Pairing of 17 active spin-½ atoms in shells of a 2:1 oblate trap: quasi-spin bounds

The model keeps seven levels at ε = 0, 1, 2, 3, 4, 5, 6 (in model units), with room for 1, 2, 4, 6, 9, 12, 16 time-reversed pairs. Of the 17 spin-½ atoms, one in level 4 stays unpaired (seniority 1), and its fixed energy 3 is left out. With p_j pairs in level j, and S₊ = Σ S_j₊ creating a pair in any state,
H = 2 p₂ + 4 p₃ + 6 p₄ + 8 p₅ + 10 p₆ + 12 p₇ − G S₊S₋, G = 0.3.
Bound the lowest energy E in this sector.

Bounds are rounded outwards (lower ones down, upper ones up), and the terms that go into them to the safe side. Gaps come from the printed numbers, unless stated otherwise.

Blocking leaves Ω = 1, 2, 4, 5, 9, 12, 16 places for 8 pairs. The levels are quasi-spins 1/2, 1, 2, 5/2, 9/2, 6, 8, with S_j₊S_j₋ = p_j(Ω_j − p_j + 1). The Fermi sea p = (1, 2, 4, 1, 0, 0, 0) gives E ≤ 26 − 0.3·(1·1 + 2·1 + 4·1 + 1·5) = 22.4. The total quasi-spin is ≤ 49/2, so its Casimir gives S₊S₋ ≤ 8·42 = 336 and E ≥ 26 − 0.3·336 = −74.8. The state φ that attains 336 fills each level to 8/49, and has energy (8/49)·434 − 100.8 ≤ −29.9.

Schur complement. The state φ draws 8 of 49 places without replacement, so its energy variance is (8·41/48)·[4332/49 − (434/49)²] ≤ 68.06. Orthogonal to φ the quasi-spin is ≤ 47/2, so S₊S₋ ≤ 7·41 and H ≥ 26 − 0.3·287 = −60.1. With φ's energy rounded down, the lower root of (−29.95 − E)(−60.1 − E) = 68.06 gives E ≥ −62.3.

Cauchy–Schwarz. With weights w = 0.05, 0.08, 0.11, 0.12, 0.17, 0.21, 0.26 of sum 1, S₊S₋ ≤ Σ S_j₊S_j₋/w_j, so H ≥ Σ f_j(p_j) with convex f_j:
f₁ = −(0.3/0.05) p(2 − p), increments −6.0
f₂ = 2 p − (0.3/0.08) p(3 − p), increments −5.5, 2.0
f₃ = 4 p − (0.3/0.11) p(5 − p), increments −6.9, −1.5, 4.0, 9.5
f₄ = 6 p − (0.3/0.12) p(6 − p), increments −6.5, −1.5, 3.5, 8.5, 13.5
f₅ = 8 p − (0.3/0.17) p(10 − p), increments −7.9, −4.4, −0.8, 2.7, …, 20.4
f₆ = 10 p − (0.3/0.21) p(13 − p), increments −7.1, −4.3, −1.4, 1.4, …, 24.3
f₇ = 12 p − (0.3/0.26) p(17 − p), increments −6.5, −4.2, −1.8, 0.5, …, 28.2
The 8 smallest increments end at −4.4 (next: −4.3) and give p = (1, 1, 1, 1, 2, 1, 1), so E ≥ −6 − 5.5 − 6.91 − 6.5 − 12.24 − 7.15 − 6.47 ≥ −50.8.

Two-level pieces. Write H as a sum of six pieces, each with one step of the spectrum and a share of G, so that E is at least the sum of their minima. With q pairs above level k, a piece is tridiagonal in q, for two quasi-spins that Perron–Frobenius makes maximal.
k | piece | quasi-spins | q | lowest ≥
1 | 2 q − 0.018 S₊S₋ | 1/2, 24 | 7 to 8 | 8.61
2 | 2 q − 0.048 S₊S₋ | 3/2, 23 | 5 to 8 | −2.20
3 | 2 q − 0.06 S₊S₋ | 7/2, 21 | 1 to 8 | −8.02
4 | 2 q − 0.066 S₊S₋ | 6, 37/2 | 0 to 8 | −11.99
5 | 2 q − 0.063 S₊S₋ | 21/2, 14 | 0 to 8 | −14.23
6 | 2 q − 0.045 S₊S₋ | 33/2, 8 | 0 to 8 | −11.97
Piece 1 has diagonal (8.69, 10.096) and off-diagonal −0.018·(√328). Shifted by −8.61, its pivots are 0.0800, 0.16 > 0.
Piece 2 has diagonal (−0.224, 0, 0.416, 1.024) and off-diagonal −0.048·(√738, √1120, √936). Shifted by 2.20, its pivots are 1.98, 1.34, 0.690, 0.097 > 0.
Piece 3 has diagonal (−0.94, −1.64, −2.1, −2.32, −2.3, −2.04, −1.54, −0.8) and off-diagonal −0.06·(√574, √1440, √2340, √3040, √3330, √3024, √1960). Shifted by 8.02, its pivots are 7.08, 6.09, 5.07, 4.04, 3.01, 2.00, 1.03, 0.36 > 0.
Summing all six, E ≥ −39.80.

Barta. No off-diagonal element of H is positive, so E is at least the least local energy Hψ/ψ of any ψ > 0. With the amplitude Π x_j^p_j on each placement of the 8 pairs, Hψ/ψ = Σ 2ε_j p_j − G[8 + (Σ p_j/x_j)(Σ (Ω_j − p_j) x_j)]. For x = 1, 0.873, 0.722, 0.602, 0.518, 0.456, 0.407, the five lowest of the 1,598 fillings p and the highest are
(1, 2, 4, 1, 0, 0, 0): 26 − 0.3·(8 + 10.4923·19.054) ≥ −36.38
(0, 0, 0, 0, 8, 0, 0): 64 − 0.3·(8 + 15.445·21.146) ≥ −36.38
(1, 0, 0, 0, 7, 0, 0): 56 − 0.3·(8 + 14.514·20.664) ≥ −36.38
(1, 0, 0, 5, 2, 0, 0): 46 − 0.3·(8 + 13.167·20.244) ≥ −36.37
(1, 2, 0, 5, 0, 0, 0): 34 − 0.3·(8 + 11.5966·19.534) ≥ −36.36
(0, 2, 2, 0, 0, 0, 4): 60 − 0.3·(8 + 14.89·20.472) ≥ −33.85
So E ≥ −36.38.

The projected BCS state (S₁₊ + 0.83 S₂₊ + 0.7 S₃₊ + 0.59 S₄₊ + 0.51 S₅₊ + 0.45 S₆₊ + 0.4 S₇₊)⁸|blocked⟩/8! has a squared norm of about 11603, the t⁸ coefficient of (1 + t) (1 + 0.6889 t)² (1 + 0.49 t)⁴ (1 + 0.3481 t)⁵ (1 + 0.2601 t)⁹ (1 + 0.2025 t)¹² (1 + 0.16 t)¹⁶. It has ⟨p⟩ ≈ 0.439, 0.694, 1.09, 1.04, 1.47, 1.57, 1.70 and, from unrounded values, Σ 2ε_j⟨p_j⟩ ≤ 59.8412 and ⟨S₊S₋⟩ ≥ 316.8741, so E ≤ 59.8412 − 0.3·316.8741 ≤ −35.221. Barta's least and greatest local energies Hψ/ψ for a converged ψ > 0 (1,598 components, 60 ms) give −35.226 ≤ E ≤ −35.225, with ⟨p⟩ ≈ 0.440, 0.698, 1.09, 1.05, 1.48, 1.56, 1.68. That upper bound is a gain of 57.625 on the sea, of which this projected state misses 0.0069%.

The column G = 0.3 gives the gap from each lower bound above to −35.225, as a share of that gain. The other two use their own gains, and retuned, unrounded bounds.
method | G = 0.075 | G = 0.3 | G = 1.2 | time
Casimir | 1178% | 69% | 13% | <1 ms
Schur | 1068% | 47% | 0.76% | <1 ms
Cauchy–Schwarz | 227% | 27% | 13% | 0.1 s
two-level pieces | 224% | 7.9% | 0.30% | 0.1 s
Barta | 120% | 2.0% | 0.060% | 70 ms